Exactly solvable pieces for the spin-1/2 Heisenberg model on the line graph of the Cairo pentagonal lattice, J = (1/3, −1/2, 1, −3/4)

Spins 1/2 sit on the infinite line graph of the Cairo pentagonal lattice (a site on each of its bonds, with two sites joined if those bonds meet). Its 2D cell has ten sites (A1 to A8, B1, B2), and B2(−1,0) is B2 shifted by (−1,0) cells. Each cell's 24 bonds form four symmetry classes:
class 1, J₁ = 1/3: A1–A5, A1–A8, A2–A3, A2–A6, A3–A4, A4–A6, A5–A7, A7–A8 (making squares)
class 2, J₂ = −1/2: A1–A7, A2–A4, A3–A6, A5–A8 (making dimers)
class 3, J₃ = 1: A1–B1, A2–B1, A3–B2(−1,0), A4–B1(0,−1), A5–B2, A6–B2, A7–B1(1,0), A8–B2(0,1) (making four-arm stars)
class 4, J₄ = −3/4: A1–A2, A3–A5(−1,0), A4–A7(−1,−1), A6–A8(0,−1) (making dimers)
H = Σ J Sᵢ·Sⱼ counts each bond once, with ħ = 1. Bound the ground-state energy per site, e.

Decimal bounds are rounded outwards (lower ones down, upper ones up). Gaps and percentages come from the printed numbers.

Let cₖ be the mean of ⟨S·S⟩ over class k. The classes have 4/5, 2/5, 4/5 and 2/5 bonds per site, so e = (4/15)c₁ − (1/5)c₂ + (4/5)c₃ − (3/10)c₄. An operator inequality on a small piece, averaged over its symmetry copies, constrains c₁, c₂, c₃ and c₄ in any state. Minimizing e under such constraints gives a lower bound. A piece's sites are numbered as listed, and a sum of spins shares its letter with its quantum number.

Single bonds allow −3/4 ≤ c₁, c₂, c₃, c₄ ≤ 1/4, so e ≥ −37/40, with the optimum c = (−3/4, 1/4, −3/4, 1/4).

Stars.
(a) On the three-arm star {A1, A5, A8, B1}, K = S₂+S₃+S₄ and T = S₁+K give S₁·K = (1/2)T(T+1) − (1/2)K(K+1) − 3/8, with minimum −5/4 at (K, T) = (3/2, 1) (next −3/4 at (1/2, 0), then 1/4 at (1/2, 1)). Its bonds 1–2, 1–3 (class 1) and 1–4 (class 3) give 2c₁ + c₃ ≥ −5/4, which the last optimum's −9/4 violates.
(b) On the four-arm star {B1, A1, A2, A4(0,1), A7(−1,0)}, K = S₂+S₃+S₄+S₅ and T = S₁+K give S₁·K = (1/2)T(T+1) − (1/2)K(K+1) − 3/8, with minimum −3/2 at (K, T) = (2, 3/2) (next −1 at (1, 1/2), then 0 at (0, 1/2)). Its four bonds of class 3 give 4c₃ ≥ −3/2, which the last optimum's −3 violates.
By c₂ ≤ 1/4, c₄ ≤ 1/4, (a) and (b), e = (1/5)(−c₂) + (3/10)(−c₄) + (2/15)(2c₁ + c₃) + (1/6)(4c₃) ≥ −1/20 − 3/40 − 1/6 − 1/4 = −13/24, now at c = (−7/16, 1/4, −3/8, 1/4).

Simplices.
(c) On the triangle {A1, A7, A8}, T = S₁+S₂+S₃ gives S₁·S₂ + S₁·S₃ + S₂·S₃ = (1/2)T(T+1) − 9/8, with minimum −3/4 at T = 1/2 (next 3/4 at 3/2). Its bonds 1–3, 2–3 (class 1) and 1–2 (class 2) give 2c₁ + c₂ ≥ −3/4, which the last optimum's −5/8 satisfies.
They gain nothing, as c = (−7/16, 1/4, −3/8, 1/4) still satisfies both inequalities kept for these pieces. The other is 2c₃ + c₄ ≥ −3/4, from equal weights on the triangle {A1, A2, B1}.

Complete multipartite pieces.
(d) On the square {A1, A7, A5, A8} (opposite corners first), K = S₁+S₂, L = S₃+S₄ and T = K+L give K·L = (1/2)T(T+1) − (1/2)L(L+1) − (1/2)K(K+1), with minimum −2 at (K, L, T) = (1, 1, 0) (next −1 at (1, 1, 1)). Its four bonds of class 1 give 4c₁ ≥ −2, which the last optimum's −7/4 satisfies.
They gain nothing, as c = (−7/16, 1/4, −3/8, 1/4) still satisfies both inequalities kept for these pieces. The other is 2c₁ + 2c₂ ≥ −2, from equal weights on the square {A1, A5, A7, A8} (opposite corners first).

Pieces with weighted inner bonds gain nothing, as c = (−7/16, 1/4, −3/8, 1/4) still satisfies all 69 inequalities kept for these pieces, which aren't listed here.

Trial states give upper bounds.
Put A3, A5, A6, A8 and B1 down and A1, A2, A4, A7 and B2 up in every cell. Then 8 of 8, 0 of 4, 8 of 8 and 0 of 4 bonds are antiparallel, so c = (−1/4, 1/4, −1/4, 1/4) and e ≤ −47/120 < −0.3916.
On each antiparallel bond of class 3, with i up and j down, now apply exp(−2iθ SˣᵢSʸⱼ), and write s = sin θ, u = cos θ. These gates commute, and a partner of spin S shortens a site's mean spin by u^(2S). Summing 2S over a site's partners gives m = 1 (A1, A2, A3, A4, A5, A6, A7, A8) and 4 (B1, B2). With g = uᵐ⁻¹, a gated bond's ⟨S·S⟩ is multiplied by gᵢgⱼ + s(gᵢ + gⱼ), and any other's by u^(2S) for each partner that its ends don't share:
  c₁ = −(1/4)u²
  c₂ = (1/4)u²
  c₃ = −(1/4)u³ − (1/4)s − (1/4)su³
  c₄ = 1/4
At s = 0.36, c ≈ (−0.2176, 0.2176, −0.3661, 0.25) and e ≤ −0.4694.
Or isolate the bow ties {B1, A1, A2, A4(0,1), A7(−1,0)} and {B2(−1,0), A3, A5(−1,0), A6(−1,0), A8(−1,−1)}, repeated in every cell. Rotation-averaged ground states make all other bonds vanish. On {B1, A1, A2, A4(0,1), A7(−1,0)}, K = S₂+S₃, L = S₄+S₅, M = K+L and T = S₁+M give S₁·M − (3/4)S₄·S₅ − (3/4)S₂·S₃ = (1/2)T(T+1) − (1/2)M(M+1) − (3/8)L(L+1) − (3/8)K(K+1) + 3/4, with minimum −15/8 at (K, L, M, T) = (1, 1, 2, 3/2). So e ≤ (−2 × 15/8)/10 = −3/8 = −0.375.

Each row keeps the pieces above it, except in the last column. Gaps run from the exact fractions above to the −0.4694 of the gated state, relative to its magnitude.
pieces added | inequalities kept for these pieces (the strongest for each left side) | e ≥ | gap | e ≥ from these and single bonds
single bonds | 8 | −0.9250 | 97% | −0.9250
stars | 20 | −0.5417 | 15% | −0.5417
simplices | 2 | −0.5417 | 15% | −0.6584
complete multipartite pieces | 2 | −0.5417 | 15% | −0.8584
pieces with weighted inner bonds | 69 | −0.5417 | 15% | −0.5417
The last column also rests on:
  4c₁ + c₂ + 2c₃ ≥ −9/4, from weights 2 (1–2, 1–3, 1–4) and 1 (3–4) on the tailed triangle {A1, B1, A5, A8}
  8c₃ + 2c₄ ≥ −5/2, from weights 2 (1–2, 1–3, 1–4, 1–5) and 1 (2–3, 4–5) on the bow tie {B1, A1, A2, A4(0,1), A7(−1,0)}
  for simplices, e = (1/3)(−c₂) + (7/10)(−c₄) + (2/15)(2c₁ + c₂) + (2/5)(2c₃ + c₄) ≥ −1/12 − 7/40 − 1/10 − 3/10 = −79/120
  for complete multipartite pieces, e = (1/5)(−c₂) + (4/5)c₃ + (3/10)(−c₄) + (1/15)(4c₁) ≥ −1/20 − 3/5 − 3/40 − 2/15 = −103/120
  for pieces with weighted inner bonds, e = (4/15)(−c₂) + (7/15)(−c₄) + (1/15)(4c₁ + c₂ + 2c₃) + (1/12)(8c₃ + 2c₄) ≥ −1/15 − 7/60 − 3/20 − 5/24 = −13/24
Of the inequalities kept in all rows together, 85 aren't printed above, as no bound in the table needs them.

So −0.5417 ≤ e ≤ −0.4694. The gated state leaves slack 0.0324 in c₂ ≤ 1/4, 0 in c₄ ≤ 1/4, 0.4487 in (a) and 0.0356 in (b). Multiplied by 1/5, 3/10, 2/15 and 1/6, that is 9%, 0%, 83% and 8% of the gap of 0.0723. With e ≤ −0.4694, single bonds and the lettered inequalities force −0.492 ≤ c₁ ≤ −0.166; c₂ ≥ −0.017; −0.375 ≤ c₃ ≤ −0.266; c₄ ≥ 0.009. Separable pairs have c₃ ≥ −1/4, so there are entangled bonds in class 3.